Bounds on ground-state correlations in the extended Hubbard model of poly(vinylene methine)

An infinite chain of C3H3 units is modelled by one π orbital on each of the sites A, B, C (carbon). Each cell's bonds, with the far end's cell offset in brackets, are of two types:
  α: A–B, with t = 2.6
  β: B–C, C–A(1), with t = 2.2
Each site has two bonds.

  H = Σ_bonds [−t T_ij + V q_i q_j] + Σ_sites (U/2) q_i²,

with T_ij = Σ_σ (c†_iσ c_jσ + h.c.) and q_i = n_i − 1. Here V = 3 and U = 10. Energies are in eV. There is n = 1 electron per site, and e is the ground-state energy per site. What can be proved about ⟨q(A0)²⟩ and ⟨T(B0,C0)⟩ and about other local means, in any ground state averaged over the translations and point symmetries of H? Sites are named by position, so B1 is site B of cell 1.

Bounds and proved ranges are rounded outwards (lower ends down, upper ends up), and a tiny safety margin can shift even round values. Percentages and ratios come from the printed numbers.

Averaging also over spin rotations and the particle–hole symmetry changes none of the means bounded here. The state's expectation values (moments) have the given density, and obey four more kinds of constraint. Minimizing and maximizing a mean over all symmetric moments that do so is a semidefinite program, whose dual certifies the range.

Positivity: ⟨O†O⟩ ≥ 0 for every O on one bond, and for all linear combinations of the following. Operators are taken from windows: those of radius 0 to 4, counted in bonds, around the site C0 hold 1, 3, 5, 7 and 9 sites. The largest supplies c_i; b_i. That of radius 3 supplies S_i; {n_i, n_i²}; c_i c_i; c†_i c_j; c_i c_j; ñ_i c_j; S_i c_j; c†_i c_j c_j; S_i S_j; c†_i c_j c_k. Here a pair i, j is a bond; a triple i, j, k is any three connected sites; ñ_i = n_i − 1; b_iσ = (2n_i,−σ − 1)c_iσ; S is the spin. Adjoints and all spin components are included. Positivity is also imposed for all O on the sites C0 A1 B1 C1. These involve 801 moments and give e ≥ −1.6649.

Energy: a ground state lies below every trial state. Uncorrelated sites, filled at random so as to minimize just the on-site terms, have energy 0. A Hartree–Fock state in a doubled cell (local spins up to 0.35, hardly any net spin) gives e ≤ −1.3588. Matrix-product states of bond dimension 16, 40 and 100 give e ≤ −1.5720, −1.5774 and −1.5779. So the moments' energy is held below −1.5779.

Stationarity: ⟨[H, O]⟩ = 0 for every number-conserving O. A search among O of low degree gave 14 independent equations with no new moments, raising the bound to −1.6629.

Stability: the state is a ground state of H − μN for some chemical potential μ, so ⟨O†[H − μN, O]⟩ ≥ 0. This is imposed for linear combinations of one-site operators from the window of radius 3. Particle–hole symmetry allows μ = 0, so they may add or remove particles. For Hermitian O it is the sum rule ⟨[O, [H, O]]⟩ ≥ 0:
  O = q(A1) gives 2.6⟨T(A1,B1)⟩ + 2.2⟨T(C0,A1)⟩ ≥ 0.

The table has the proved ranges as constraints are added, and then as some are weakened again.
constraints | ⟨q(A0)²⟩ | ⟨T(B0,C0)⟩ | seconds
single bonds and energy | 0.031 to 0.855 | 0.393 to 2.000 | 0.2
positivity and energy | 0.171 to 0.396 | 0.747 to 1.256 | 11
+ stationarity | 0.231 to 0.343 | 0.867 to 1.171 | 10
+ stability | 0.231 to 0.343 | 0.867 to 1.171 | 11
all four, with the mean-field ceiling −1.3588 | 0.179 to 0.421 | 0.540 to 1.246 | 11
no energy ceiling | 0.000 to 0.510 | −0.001 to 1.262 | 11
no energy ceiling and no stability | 0.000 to 1.000 | −1.242 to 1.289 | 9
For ⟨q(A0)²⟩, stationarity narrows the range by 50%. With no ceiling it is 4.6 times as wide, and there stability cuts 49% of the range. For ⟨T(B0,C0)⟩, stationarity narrows the range by 40%. With no ceiling it is 4.2 times as wide, and there stability cuts 50% of the range.

With all constraints, and P_ij = c†_i↑ c†_i↓ c_j↓ c_j↑ + h.c., the proved ranges are these, beside uncertified values.
mean | bonds apart | proved range | best trial state | mean field
⟨q(A0)²⟩ | 0 | 0.231 to 0.343 | 0.264 | 0.295
⟨q(C0)²⟩ | 0 | 0.187 to 0.337 | 0.232 | 0.249
⟨T(B0,C0)⟩ | 1 | 0.867 to 1.171 | 0.991 | 0.944
⟨T(A0,B0)⟩ | 1 | 0.970 to 1.380 | 1.185 | 1.139
⟨S(B0)·S(C0)⟩ | 1 | −0.342 to −0.176 | −0.274 | −0.197
⟨S(A0)·S(B0)⟩ | 1 | −0.404 to −0.198 | −0.326 | −0.224
⟨S(A0)·S(C0)⟩ | 2 | −0.018 to 0.144 | 0.095 | 0.116
⟨S(B0)·S(A1)⟩ | 2 | −0.122 to 0.179 | 0.071 | 0.104
⟨q(B0) q(C0)⟩ | 1 | −0.174 to −0.087 | −0.109 | −0.111
⟨q(A0) q(B0)⟩ | 1 | −0.199 to −0.113 | −0.145 | −0.162
⟨q(B0) q(A1)⟩ | 2 | −0.065 to 0.080 | 0.007 | −0.005
⟨q(A0) q(C0)⟩ | 2 | −0.040 to 0.055 | 0.004 | −0.009
⟨P(B0,C0)⟩ | 1 | 0.072 to 0.131 | 0.097 | 0.111
⟨P(A0,B0)⟩ | 1 | 0.092 to 0.169 | 0.134 | 0.162

The sign of the spin correlation is antiferromagnetic for ⟨S(B0)·S(C0)⟩ and ⟨S(A0)·S(B0)⟩, and left open for ⟨S(A0)·S(C0)⟩ and ⟨S(B0)·S(A1)⟩. The ranges exclude none of the mean-field values. The energy itself is known to 5.4% of the 1.5779 gained over the uncorrelated sites: −1.6629 ≤ e ≤ −1.5779 eV.